Exactly solvable pieces for the spin-1/2 Heisenberg model on the triakis triangular lattice with centred triangles, J = (1, 1, 1, 1)

Spins 1/2 sit on the infinite triakis triangular lattice with centred triangles. Its 2D cell has nine sites (A, B1, B2, C1 to C6), and A(1,0) is A shifted by (1,0) cells. Each cell's 27 bonds form four symmetry classes:
class 1, J₁ = 1: A–A(1,0), A–A(0,1), A–A(1,−1) (making a connected net)
class 2, J₂ = 1: A–B1, A–B1(−1,0), A–B1(0,−1), A–B2, A–B2(0,−1), A–B2(1,−1) (making a connected net)
class 3, J₃ = 1: A–C1, A–C1(1,−1), A–C2, A–C2(0,−1), A–C3, A–C3(0,−1), A–C4(−1,0), A–C4(0,−1), A–C5, A–C5(−1,0), A–C6, A–C6(1,0) (spokes, making a connected net)
class 4, J₄ = 1: B1–C2, B1–C4, B1–C5, B2–C1, B2–C3, B2–C6(0,1) (spokes, making three-arm stars)
H = Σ J Sᵢ·Sⱼ counts each bond once, with ħ = 1. Bound the ground-state energy per site, e.

Decimal bounds are rounded outwards (lower ones down, upper ones up). Gaps and percentages come from the printed numbers.

Let cₖ be the mean of ⟨S·S⟩ over class k. The classes have 1/3, 2/3, 4/3 and 2/3 bonds per site, so e = (1/3)c₁ + (2/3)c₂ + (4/3)c₃ + (2/3)c₄. An operator inequality on a small piece, averaged over its symmetry copies, constrains c₁, c₂, c₃ and c₄ in any state. Minimizing e under such constraints gives a lower bound. A piece's sites are numbered as listed, and a sum of spins shares its letter with its quantum number.

Single bonds allow −3/4 ≤ c₁, c₂, c₃, c₄ ≤ 1/4, so e ≥ −9/4, with the optimum c = (−3/4, −3/4, −3/4, −3/4).

Stars.
(a) On the six-arm star {B1, A, C2, C4, C5, A(1,0), A(0,1)}, K = S₂+…+S₇ and T = S₁+K give S₁·K = (1/2)T(T+1) − (1/2)K(K+1) − 3/8, with minimum −2 at (K, T) = (3, 5/2) (next −3/2 at (2, 3/2), then −1 at (1, 1/2)). Its bonds 1–2, 1–6, 1–7 (class 2) and 1–3, 1–4, 1–5 (class 4) give 3c₂ + 3c₄ ≥ −2, which the last optimum's −9/2 violates.
(b) On the twelve-arm star {A, C1, C2, C3, C5, C6, C2(0,−1), C3(0,−1), C4(−1,0), C4(0,−1), C5(−1,0), C6(1,0), C1(1,−1)}, K = S₂+…+S₁₃ and T = S₁+K give S₁·K = (1/2)T(T+1) − (1/2)K(K+1) − 3/8, with minimum −7/2 at (K, T) = (6, 11/2) (next −3 at (5, 9/2), then −5/2 at (4, 7/2)). Its twelve bonds of class 3 give 12c₃ ≥ −7/2, which the last optimum's −9 violates.
(c) On the 18-arm star {A, C1, C2, C3, C5, C6, A(1,0), A(−1,0), A(0,1), A(0,−1), C2(0,−1), C3(0,−1), C4(−1,0), C4(0,−1), C5(−1,0), C6(1,0), A(1,−1), A(−1,1), C1(1,−1)}, K = S₂+…+S₁₉ and T = S₁+K give S₁·K = (1/2)T(T+1) − (1/2)K(K+1) − 3/8, with minimum −5 at (K, T) = (9, 17/2) (next −9/2 at (8, 15/2), then −4 at (7, 13/2)). Its six class-1 and twelve class-3 bonds give 6c₁ + 12c₃ ≥ −5, which the last optimum's −27/2 violates.
By (a), (b) and (c), e = (2/9)(3c₂ + 3c₄) + (1/18)(12c₃) + (1/18)(6c₁ + 12c₃) ≥ −4/9 − 7/36 − 5/18 = −11/12, now at c = (−1/4, −1/4, −7/24, −5/12).

Simplices.
(d) On the triangle {A, C5, A(1,0)}, T = S₁+S₂+S₃ gives S₁·S₂ + S₁·S₃ + S₂·S₃ = (1/2)T(T+1) − 9/8, with minimum −3/4 at T = 1/2 (next 3/4 at 3/2). Its bonds 1–3 (class 1) and 1–2, 2–3 (class 3) give c₁ + 2c₃ ≥ −3/4, which the last optimum's −5/6 violates.
(e) The triangle {A, B1, C2} has the levels of (d). Its bonds 1–2 (class 2), 1–3 (class 3) and 2–3 (class 4) give c₂ + c₃ + c₄ ≥ −3/4, which the last optimum's −23/24 violates.
By (d) and (e), e = (1/3)(c₁ + 2c₃) + (2/3)(c₂ + c₃ + c₄) ≥ −1/4 − 1/2 = −3/4, now at c = (−1/6, −1/4, −7/24, −5/24).

Complete multipartite pieces gain nothing, as c = (−1/6, −5/48, −7/24, −17/48) has the same energy and satisfies the earlier ones and all 24 inequalities kept for these pieces, which aren't listed here.

Pieces with weighted inner bonds.
(f) On the 5-site piece {A, B1, C2, C5, A(1,0)}, K = S₄+S₅, L = S₃+K and T = S₁+S₂+L give 2(S₁·S₂ + S₁·L + S₂·L) + 3S₄·S₅ = T(T+1) − L(L+1) + (3/2)K(K+1) − 15/4, with minimum −15/4 at (K, L, T) = (0, 1/2, 1/2) and (1, 3/2, 1/2) (next −3/4). Its bonds 1–5 (class 1), 1–2, 2–5 (class 2), 1–3, 1–4, 4–5 (class 3) and 2–3, 2–4 (class 4), counted with their weights, give 2c₁ + 4c₂ + 7c₃ + 4c₄ ≥ −15/4, which the last optimum's −101/24 violates.
By (b) and (f), e = (1/72)(12c₃) + (1/6)(2c₁ + 4c₂ + 7c₃ + 4c₄) ≥ −7/144 − 5/8 = −97/144, now at c = (−1/16, −5/48, −7/24, −7/24).

Trial states give upper bounds.
Point the spins in a plane, with A at 0°, B1 at 105°, B2 at 105°, C1 at 210°, C2 at 210°, C3 at 210°, C4 at 210°, C5 at 210°, C6 at 210° in every cell. Then c₁ = (1/4)cos 0°, c₂ = (1/4)cos 105°, c₃ = (1/4)cos 150° and c₄ = (1/4)cos 105°, so e ≤ −0.2916.
Put C1, C2, C3, C4, C5 and C6 down and A, B1 and B2 up in every cell. Then 0 of 3, 0 of 6, 12 of 12 and 6 of 6 bonds are antiparallel, so c = (1/4, 1/4, −1/4, −1/4) and e ≤ −1/4 = −0.25.
On each antiparallel bond, with i up and j down, now apply exp(−2iθ SˣᵢSʸⱼ), and write s = sin θ, u = cos θ. These gates commute, and a partner of spin S shortens a site's mean spin by u^(2S). Summing 2S over a site's partners gives m = 12 (A) and 3 (B1, B2, C1, C2, C3, C4, C5, C6). With g = uᵐ⁻¹, a gated bond's ⟨S·S⟩ is multiplied by gᵢgⱼ + s(gᵢ + gⱼ), and any other's by u^(2S) for each partner that its ends don't share:
  c₁ = (1/4)u²⁰
  c₂ = (1/4)u¹¹
  c₃ = −(1/4)u¹³ − (1/4)su² − (1/4)su¹¹
  c₄ = −(1/4)u⁴ − (1/2)su²
At s = 0.33, c ≈ (0.0789, 0.1326, −0.2354, −0.3455) and e ≤ −0.4295.
Or isolate the 5-site piece {B1, C4, A, C2, C5} and the three-arm star {B2, C1, C3, C6(0,1)}, repeated in every cell. Rotation-averaged ground states make all other bonds vanish. On {B1, C4, A, C2, C5}, K = S₄+S₅, L = S₃+K, M = S₂+L and T = S₁+M give S₁·M + S₃·K = (1/2)T(T+1) − (1/2)M(M+1) + (1/2)L(L+1) − (1/2)K(K+1) − 3/4, with minimum −2 at (K, L, M, T) = (1, 1/2, 1, 1/2). On {B2, C1, C3, C6(0,1)}, K = S₂+S₃+S₄ and T = S₁+K give S₁·K = (1/2)T(T+1) − (1/2)K(K+1) − 3/8, with minimum −5/4 at (K, T) = (3/2, 1). So e ≤ (−2 − 5/4)/9 = −13/36 < −0.3611.

Each row keeps the pieces above it, except in the last column. Gaps run from the exact fractions above to the −0.4295 of the gated state, relative to its magnitude.
pieces added | inequalities kept for these pieces (the strongest for each left side) | e ≥ | gap | e ≥ from these and single bonds
single bonds | 8 | −2.2500 | 424% | −2.2500
stars | 17 | −0.9167 | 113% | −0.9167
simplices | 6 | −0.7500 | 75% | −0.7500
complete multipartite pieces | 24 | −0.7500 | 75% | −1.1112
pieces with weighted inner bonds | 201 | −0.6737 | 57% | −0.6786
The last column also rests on:
  2c₃ + 2c₄ ≥ −2, from equal weights on the square {A, B1, C2, C5} (opposite corners first)
  2c₂ + 4c₃ ≥ −5/2, from equal weights on the complete bipartite graph of 2 + 3 sites {A, A(1,0), B1, C5, C6(1,0)}
  3c₁ + 3c₂ + 2c₃ + c₄ ≥ −7/4, from equal weights on the triangular bipyramid {A, B1, A(0,1), C2, A(1,0)}
  4c₂ + 4c₃ ≥ −3, from equal weights on the complete bipartite graph of 2 + 4 sites {A, A(1,0), B1, C5, C6(1,0), B2(1,−1)}
  c₁ + 2c₂ + 6c₃ + 3c₄ ≥ −3, from weights 3 (1–2, 1–3, 1–4) and 1 (2–3, 2–4, 3–4) on the tetrahedron {C1, A, B2, A(−1,1)}
  2c₁ + 4c₂ + 8c₃ + 3c₄ ≥ −15/4, from weights 3 (4–5) and 2 (1–2, 1–3, 1–4, 1–5, 2–3, 2–4, 2–5) on the 5-site piece {A, A(1,0), C6(1,0), B1, C5}
  for complete multipartite pieces, e = (5/18)(2c₃ + 2c₄) + (1/9)(2c₂ + 4c₃) + (1/9)(3c₁ + 3c₂ + 2c₃ + c₄) + (1/36)(4c₂ + 4c₃) ≥ −5/9 − 5/18 − 7/36 − 1/12 = −10/9
  for pieces with weighted inner bonds, e = (1/21)(c₁ + 2c₂ + 6c₃ + 3c₄) + (2/21)(2c₁ + 4c₂ + 7c₃ + 4c₄) + (1/21)(2c₁ + 4c₂ + 8c₃ + 3c₄) ≥ −1/7 − 5/14 − 5/28 = −19/28
Of the inequalities kept in all rows together, 236 aren't printed above, as no bound in the table needs them.

So −0.6737 ≤ e ≤ −0.4295. The gated state leaves slack 0.6752 in (b) and 1.4084 in (f). Multiplied by 1/72 and 1/6, that is 4% and 96% of the gap of 0.2442. With e ≤ −0.4295, single bonds and the lettered inequalities force −0.292 ≤ c₃ ≤ 0.199.